Is there a complete gap above band 1 of a centred rectangular lattice with plane group cm?

An atom in the infinite continuum has H = −∇² + V with

V = 3 cos x cos y + 2 sin 2y.

The coordinates are the phases bᵢ·r of the conventional cell's reciprocal basis, so ∇² = ∂x² + 0.5∂y², with energies in units of ħ²b₁²/2m. Reciprocal vectors G = (h, j) have integer entries with h + j even, and |G|² = h² + 0.5j². Bound Δ = min E₂(k) − max E₁(k), over the whole Brillouin zone of the primitive cell.

Bounds are rounded outwards (lower ones down, upper ones up), and squared distances are rounded up. Percentages and bounds on Δ come from the printed numbers, unless marked “before rounding” or “by slope”.

Term by term V ≥ −(3×1 + 2×1) = −5, and subdividing the cell proves V ≥ v = −4.35. Treated as separate oscillators (uncertified), the wells give Δ ≈ 2.2.

well at (in units of π) | per primitive cell | V | curvatures κ | quanta √(2κ) | lowest level
(0, 0.82) | 1 | −4.34 | 2.52, 4.91 | 2.24, 3.13 | −1.66

Symmetry and time reversal leave 1/4 of the zone, a quadrilateral with corners Γ = (0, 0), (0, 1), (3/4, 0) and (1/4, 1), where |k|² ≤ 9/16. Plane waves up to a cutoff give upper bounds. On the rest H(k) ≥ d(G) = (|G| − |k|max)² − 4.35. If every d exceeds 0.1, subtracting Σ V|G⟩⟨G|V/(d − 0.1) over them (Schur) gives a lower matrix, whose levels below 0.1 are lower bounds at every k. Where a coarse search puts the edges, the two matrices give:

G² up to | waves | least d | E₁ at (3/20, 1) | E₂ at (1/2, 1/2)
4 | 9 | (√5.5 − 0.750)² − 4.35 ≈ −1.8 | ≤ −1.53, no lower bound | ≤ 0.14, no lower bound
9.5 | 23 | (√12 − 0.750)² − 4.35 ≈ 3.0 | [−1.923, −1.866] | [−0.248, −0.185]
22 | 51 | (√24 − 0.750)² − 4.35 ≈ 12.9 | [−1.88545, −1.88531] | [−0.20550, −0.20542]

With 51 waves, the symmetry points and corners show that Δ ≤ −0.2 + 1.89 = 1.69:

k | levels for V = 0 | E₁ | E₂
Γ | 0, 3/2 (×4) | [−1.91, −1.90] | [−0.04, −0.03]
(1/2, 1/2) | 3/8 (×2) | [−1.89, −1.88] | [−0.21, −0.20]
(0, 1) | 1/2 (×2) | [−1.89, −1.88] | [−0.10, −0.09]
(3/4, 0) | 9/16 (×3) | [−1.89, −1.88] | [−0.17, −0.16]

In between, use that H(k) − |k|² is affine in k. Cut the domain into six cells and freeze the lowest state of each centre. Its energy is at least E₁ and convex in k, so the corners prove E₁ ≤ −1.75:

corners | top Ritz value there
Γ, (0, 1), (1/8, 1/2) | −1.78, −1.75, −1.88
Γ, (3/8, 0), (1/2, 1/2) | −1.80, −1.87, −1.78
Γ, (1/2, 1/2), (1/8, 1/2) | −1.80, −1.78, −1.87
(1/8, 1/2), (0, 1), (1/4, 1) | −1.83, −1.85, −1.85
(1/8, 1/2), (1/2, 1/2), (1/4, 1) | −1.85, −1.83, −1.82
(3/8, 0), (3/4, 0), (1/2, 1/2) | −1.84, −1.82, −1.83

For E₂, cut the domain afresh, and in each cell add to the lower matrix a large multiple of the projector on the centre's lowest state. That has rank one, so the least eigenvalue μ is still at most E₂. For any point c, μ − |k − c|² is concave in k, so its least value at the corners bounds the whole cell. With rounded entries this gives E₂ ≥ −0.31:

corners | μ there | c | squared distance to c | least difference
Γ, (0, 1), (1/4, 1) | −0.05, −0.10, −0.20 | (0.16, 0.63) | 0.23, 0.10, 0.08 | −0.28
Γ, (1/4, 1/4), (1/8, 1/2) | −0.06, −0.15, −0.10 | (0.24, 0.24) | 0.09, 0.01, 0.05 | −0.16
Γ, (3/8, 0), (1/2, 1/2) | −0.12, −0.19, −0.27 | (0.35, 0.35) | 0.19, 0.07, 0.04 | −0.31
(1/8, 1/2), (1/2, 1/2), (1/4, 1) | −0.13, −0.24, −0.17 | (0.42, 0.66) | 0.10, 0.02, 0.09 | −0.26
(1/4, 1/4), (1/2, 1/2), (1/8, 1/2) | −0.14, −0.25, −0.12 | (0.49, 0.5) | 0.09, 0.01, 0.14 | −0.26
(3/8, 0), (3/4, 0), (1/2, 1/2) | −0.21, −0.21, −0.21 | (0.56, 0.19) | 0.06, 0.06, 0.06 | −0.27

Conversely, E₁ ≥ −1.88545 at (3/20, 1) and E₂ ≤ −0.20542 at (1/2, 1/2), so Δ ≤ 1.68003. The slack is the distance to that, as a share of its size. Now bisect the worst cell repeatedly, each half keeping its parent's bound if that is better. Here the corner values and distances aren't rounded. For comparison, the last column uses only that √(E + 4.35) has slope at most 1 in k, with at least as many cells.

cells | max E₁ ≤ | min E₂ ≥ | Δ ≥ | slack | time | Δ ≥, by slope
2 + 2 | −1.65 | −0.45 | 1.20 | 29% | 15 ms | −1.74
6 + 6 | −1.75 | −0.30 | 1.45 | 14% | 61 ms | −0.77
24 + 24 | −1.860 | −0.213 | 1.647 | 2.0% | 0.3 s | 0.49
100 + 100 | −1.8819 | −0.2057 | 1.6762 | 0.23% | 1.1 s | 1.13
400 + 100 | −1.88522 | −0.20563 | 1.67959 | 0.026% | 2.6 s | 1.44

So 1.67959 ≤ Δ ≤ 1.68003, and the gap is complete. Before rounding, the cutoff's uncertainty in the two levels behind the upper bound makes up 47% of this interval. The cells that could still hold the edges are too spread out to locate them. The oscillator estimate is about 1.3 times the gap.

The same proof at other depths gives:

V scaled by | max E₁ | min E₂ | Δ
0.25 | [0.10, 0.11] | [0.43, 0.45] | [0.32, 0.35]
0.5 | [−0.49, −0.48] | [0.34, 0.35] | [0.82, 0.84]
0.75 | [−1.16, −1.15] | [0.13, 0.14] | [1.28, 1.30]
1 | [−1.88545, −1.88522] | [−0.20563, −0.20542] | [1.67959, 1.68003]